Ground state of a quantum tree with three Dirichlet ends

The wires are AB, BC, BD, BE, EF, FG, GH, HI, HJ, EO, FO, GO of length 1. On each, the Hamiltonian is −d²/dx². At an end marked O, ψ = 0. At the vertices A to J, ψ is continuous and its outgoing slopes add up to zero. Bound the lowest level λ₁.

Bounds are rounded outwards (lower ones down, upper ones up), and the tabulated energies are rounded up. Gaps come from the printed bounds.

The total length is 12, and cutting AB, BC, BD, BE, GH, HI or HJ would isolate a part from O, so rearrangement onto an interval with one free end gives λ₁ ≥ π²/576 ≥ 0.0171.

The torsion function w solves −w″ = 1. Its vertex values, named after the vertices, obey Σ(own − neighbour's)/ℓ = Σℓ/2, summed over a vertex's wires, of lengths ℓ:

2A − 2B = 1
−A + 4B − C − D − E = 2
−2B + 2C = 1
−2B + 2D = 1
−2B + 6E − 2F = 3
−2E + 6F − 2G = 3
−2F + 6G − 2H = 3
−2G + 6H − 2I − 2J = 3
−2H + 2I = 1
−2H + 2J = 1

So (A, B, C, D, E, F, G, H, I, J) = (16, 15, 16, 16, 8, 6, 7, 12, 13, 13)/2.

wire | ℓ | w, with x from the first end | maximum | ∫w | ∫w²
AB | 1 | 8 − x²/2 | 8 at A | 47/6 | 61.38
BC | 1 | 15/2 + x − x²/2 | 8 at C | 47/6 | 61.38
BD | 1 | 15/2 + x − x²/2 | 8 at D | 47/6 | 61.38
BE | 1 | 15/2 − 3x − x²/2 | 15/2 at B | 35/6 | 35.05
EF | 1 | 4 − x/2 − x²/2 | 4 at E | 43/12 | 12.93
FG | 1 | 3 + x − x²/2 | 7/2 at G | 10/3 | 11.13
GH | 1 | 7/2 + 3x − x²/2 | 6 at H | 29/6 | 23.88
HI | 1 | 6 + x − x²/2 | 13/2 at I | 19/3 | 40.13
HJ | 1 | 6 + x − x²/2 | 13/2 at J | 19/3 | 40.13
EO | 1 | 4 − 7x/2 − x²/2 | 4 at E | 25/12 | 5.68
FO | 1 | 3 − 5x/2 − x²/2 | 3 at F | 19/12 | 3.26
GO | 1 | 7/2 − 3x − x²/2 | 7/2 at G | 11/6 | 4.38

For a positive function, the least value of −w″/w is a lower bound (Barta), so λ₁ ≥ 1/max w ≥ 0.1250. As a trial state, w gives λ₁ ≤ ∫w/∫w² ≈ 59.25/360.7, at most 0.1643.

A bound on λ₂ comes from the trace of the Green function. Between vertices it is the inverse R of the conductance matrix, and 8R has the lower triangle

A: 21
B: 13 13
C: 13 13 21
D: 13 13 13 21
E: 5 5 5 5 5
F: 2 2 2 2 2 4
G: 1 1 1 1 1 2 5
H: 1 1 1 1 1 2 5 13
I: 1 1 1 1 1 2 5 13 21
J: 1 1 1 1 1 2 5 13 13 21

Setting ψ = 0 at all vertices lowers no level, and reduces Σ1/λₙ by T = Σℓ(Rᵤᵤ + Rᵤᵥ + Rᵥᵥ)/3 = (47 + 47 + 47 + 23 + 11 + 11 + 23 + 47 + 47 + 5 + 4 + 5)/24 = 317/24. It leaves the lowest levels π² and π². So 1/λ₁ ≤ T + 1/π², or λ₁ ≥ 0.07513, and 1/λ₂ ≤ T + 2/π² − 1/0.1643, or λ₂ ≥ 0.136. That fails to clear 0.1643.

Grounding one more vertex (ψ = 0 there) gives a lowest level of at most λ₂. The new torsion function peaks at 257/42 for A, 77/13 for B, 257/42 for C, 257/42 for D, 57/10 for E, 13/2 for F, 73/10 for G, 98/13 for H, 323/42 for I and 323/42 for J. With E grounded it has A = 4, B = 7/2, C = 4, D = 4, F = 7/5, G = 27/10, H = 26/5, I = 57/10, J = 57/10 and peaks at I and at J, so Barta gives λ₂ ≥ 0.175.

With more digits, the energy of w is 59.2500/360.725 ≈ 0.164253, and its variance is 12/360.725 − 0.164253² ≈ 0.006287. Temple's bound is 0.164253 − 0.006287/(0.175 − 0.164253), which leaves nothing. Each further step solves −v″ = w and replaces w by v. The table gives its energy and variance, and Temple's bound both with λ₂ ≥ 0.175 and with λ₂ ≥ 0.222, which an exact count of levels proves.

step | upper | variance | lower, with 0.175 | with 0.222 | smaller gap/upper | time so far
1 | 0.1643 | 0.006287 | no bound | 0.0553 | 66% | <1 ms
2 | 0.1580 | 0.000263 | 0.1425 | 0.1538 | 2.7% | 2 ms
3 | 0.15624 | 0.000106 | 0.1505 | 0.1546 | 1.0% | 4 ms
4 | 0.15543 | 5.2×10⁻⁵ | 0.15277 | 0.15464 | 0.51% | 6 ms

With the bound on λ₂ at 1.43 times the last energy, this converges slowly. On a wire of length ℓ, a solution of energy k² is fixed by its end values, which allows an exact count. The number of levels below k² is Σ⌊kℓ/π⌋ plus the number of negative Gaussian pivots of the vertex matrix with diagonal Σ cot kℓ and off-diagonals −1/sin kℓ.

Here every kℓ is below π, so only the pivots count.

k | pivots, A to J | count
0.3932 | 2.41, 6.82, 1.41, 0.704, 1.39, 2.34, 4.32, 5.66, 1.21, 0.0039 | 0
0.3933 | 2.41, 6.82, 1.41, 0.704, 1.39, 2.32, 4.30, 5.65, 1.20, −0.0023 | 1

The count alone gives 0.154606 ≤ λ₁ ≤ 0.154685. The iteration's best lower bound is sharper, so in all 0.15464 ≤ λ₁ ≤ 0.154685.